The π population of N7 in benzoxazole from energy bounds alone

Benzoxazole, C₇H₅NO, has the SMILES c1ccc2ocnc2c1, whose order numbers its heavy atoms. It is held planar, with these (y, z) in Å: C1 (0.73, −1.76), C2 (−0.67, −1.79), C3 (−1.43, −0.61), C4 (−0.69, 0.57), O5 (−1.15, 1.87), C6 (−0.01, 2.61), N7 (1.11, 1.96), C8 (0.71, 0.62), C9 (1.45, −0.56). Hydrogens lie on the outer bisectors, with C–H = 1.09 Å. Ĥ is the Coulomb Hamiltonian of 10 π electrons (52 more are frozen) in 8 orbitals: π₁² π₂² π₃² π₄² π₅² of Hartree–Fock (RHF) in 6-31G, and the lowest 3 of the 4 virtual π combinations closest to the STO-3G space. Its rounded integrals define a finite-basis problem, not the continuum one. Energies are in mEh, with totals counted from E(RHF) = −397.109 Eh. The Fock levels are π₁ −673 (52% on O5), π₂ −511, π₃ −465 (39% on N7), π₄ −343 (31% on C1), π₅ −330 (26% on C2), π₆ 173 (29% on C6), π₇ 218 (32% on C4) and π₈ 274 (28% on N7). Percentages are uncertified weights of orbitals on atoms and, below, of vectors in excitations i → a of the RHF determinant (only the largest are listed).

ψ is the lowest of 1176 ¹A′ states (in Cs), and A is the π population of N7, the number of electrons in its atomic orbital. Operators are projected on these states. Atomic orbitals are the valence STO-3G functions, projected on all valence π orbitals, inactive ones included, and Löwdin-orthogonalized. Enclose ⟨A⟩ in ψ from the concavity of the lowest energy of Ĥ + λA, using a sharp floor under the second level and these trial states, found anew at each λ in fixed orbitals: configuration interaction truncated by excitation rank. Bounds are rounded outwards. Widths are taken from the printed bounds; other table entries, intermediate steps and diagnostics use unrounded values.

As exceptions, the worked example's bounds on ⟨A⟩, its δ, each λ* and ratios quoted in the text come from the printed numbers. The Ritz bound U is rounded up, and Temple's L down.

Shell by shell, RHF gives 2×0.0708 (π₁) + 2×0.0427 (π₂) + 2×0.3919 (π₃) + 2×0.0071 (π₄) + 2×0.0793 (π₅) ≈ 1.184. A's spectrum lies between A₋ = 0 and A₊ = 1.94. With ψ as a trial state, the lowest ¹A′ level of Ĥ + λ(A − 1.18) obeys E₀(λ) ≤ E₀(0) + λ(⟨A⟩ − 1.18). So ⟨A⟩ is enclosed by a Ritz bound U ≥ E₀(0) and Temple's L = E − σ²/(β − E) ≤ E₀(±λ), where E and σ are a trial state's mean energy and spread. β is the second level (at λ = 0, 47% π₄ → π₆) rounded down, and is proved by an untimed Cholesky factorization after lifting the lowest state. λ is in mEh.

CISDT (466 functions) has U = −68.2. At λ = 200, L = −98.14 − 68.133²/(166 + 98.14) ≈ −115.8, so ⟨A⟩ ≥ 1.18 + (−115.8 + 68.2)/200 ≈ 0.94. At λ = −200, L = −87.39 − 60.430²/(173 + 87.39) ≈ −101.5, so ⟨A⟩ ≤ 1.18 + (−68.2 + 101.5)/200 ≈ 1.35.
λ | E | σ | β | L | ⟨A⟩
−1000 | −496.8 | 102 | −306 | −551.2 | ≤ 1.67
−500 | −198.3 | 56.8 | 33 | −212.3 | ≤ 1.47
−200 | −87.4 | 60.4 | 173 | −101.5 | ≤ 1.35
−100 | −71.6 | 67.2 | 192 | −88.8 | ≤ 1.39
−50 | −68.4 | 70.0 | 195 | −87.0 | ≤ 1.56
0 | −68.2 | 71.8 | 196 | −87.8 | –
50 | −71.2 | 72.6 | 193 | −91.2 | ≥ 0.72
100 | −77.2 | 72.3 | 187 | −97.0 | ≥ 0.89
200 | −98.1 | 68.1 | 166 | −115.8 | ≥ 0.94
500 | −232.5 | 49.7 | 14 | −242.6 | ≥ 0.83
1000 | −657.1 | 109 | −509 | −737.6 | ≥ 0.51

Summed over excited states, the uncertified curvature −E₀″(0) is χ = 2×0.238²/435 (43% π₃ → π₆) + 2×0.170²/521 (32% π₃ → π₈) + 2×0.326²/548 (38% π₃ → π₈) + 2×0.139²/577 (17% π₄ π₅ → π₆ π₇) + … ≈ 0.00119. If the uncertainty δ = U − L(0) = 19.6 and χ stayed constant, ±λ would give a width of 2δ/λ + χλ, which is least, 0.43, at λ* = √(39.2/0.00119) ≈ 180. Of the actual 0.41, rounding aside, about 59% comes from curvature, 33% from the errors of L and the rest from the error of U.

For each trial space, trying round λ in a range set by λ*, the excitation gap and A's spread, and with the width in units of 0.0349, the distance from RHF's 1.1835 to the uncertified true 1.1486:
trial | dimension | ms each | δ | λ* | best λ tried | lower | upper | width
RHF | 1 | <0.1 | 310 | 720 | ±200 | A₋ | A₊ | 56
CISD | 136 | 1 | 25 | 200 | ±200 | 0.85 | 1.43 | 17
CISDT | 466 | 8 | 20 | 180 | ±200 | 0.94 | 1.35 | 12
CISDTQ | 901 | 71 | 0.73 | 35 | ±50 | 1.103 | 1.193 | 2.6
CISDTQ5 | 1126 | 140 | 0.34 | 24 | ±20 | 1.119 | 1.178 | 1.7

From CISDT to CISDTQ5, δ shrinks 59-fold and the width 6.9-fold. The RHF value, 1.1835, is first excluded by CISDTQ5, and that proves that correlation in this space lowers ⟨A⟩ by 0.005 to 0.065. Of the uncertified shift, −0.0349, changes of occupation (chiefly π₄ −0.051, π₅ −0.066, π₆ +0.073, π₇ +0.055 and π₈ +0.055) supply −0.0027. The other −0.0322 is off-diagonal, A_pq times the density matrix, with its largest terms from π₃–π₆ (2×0.189×(−0.0243) ≈ −0.0092), π₃–π₈ (2×0.334×(−0.00828) ≈ −0.0055) and π₁–π₃ (2×0.167×(−0.0146) ≈ −0.0049).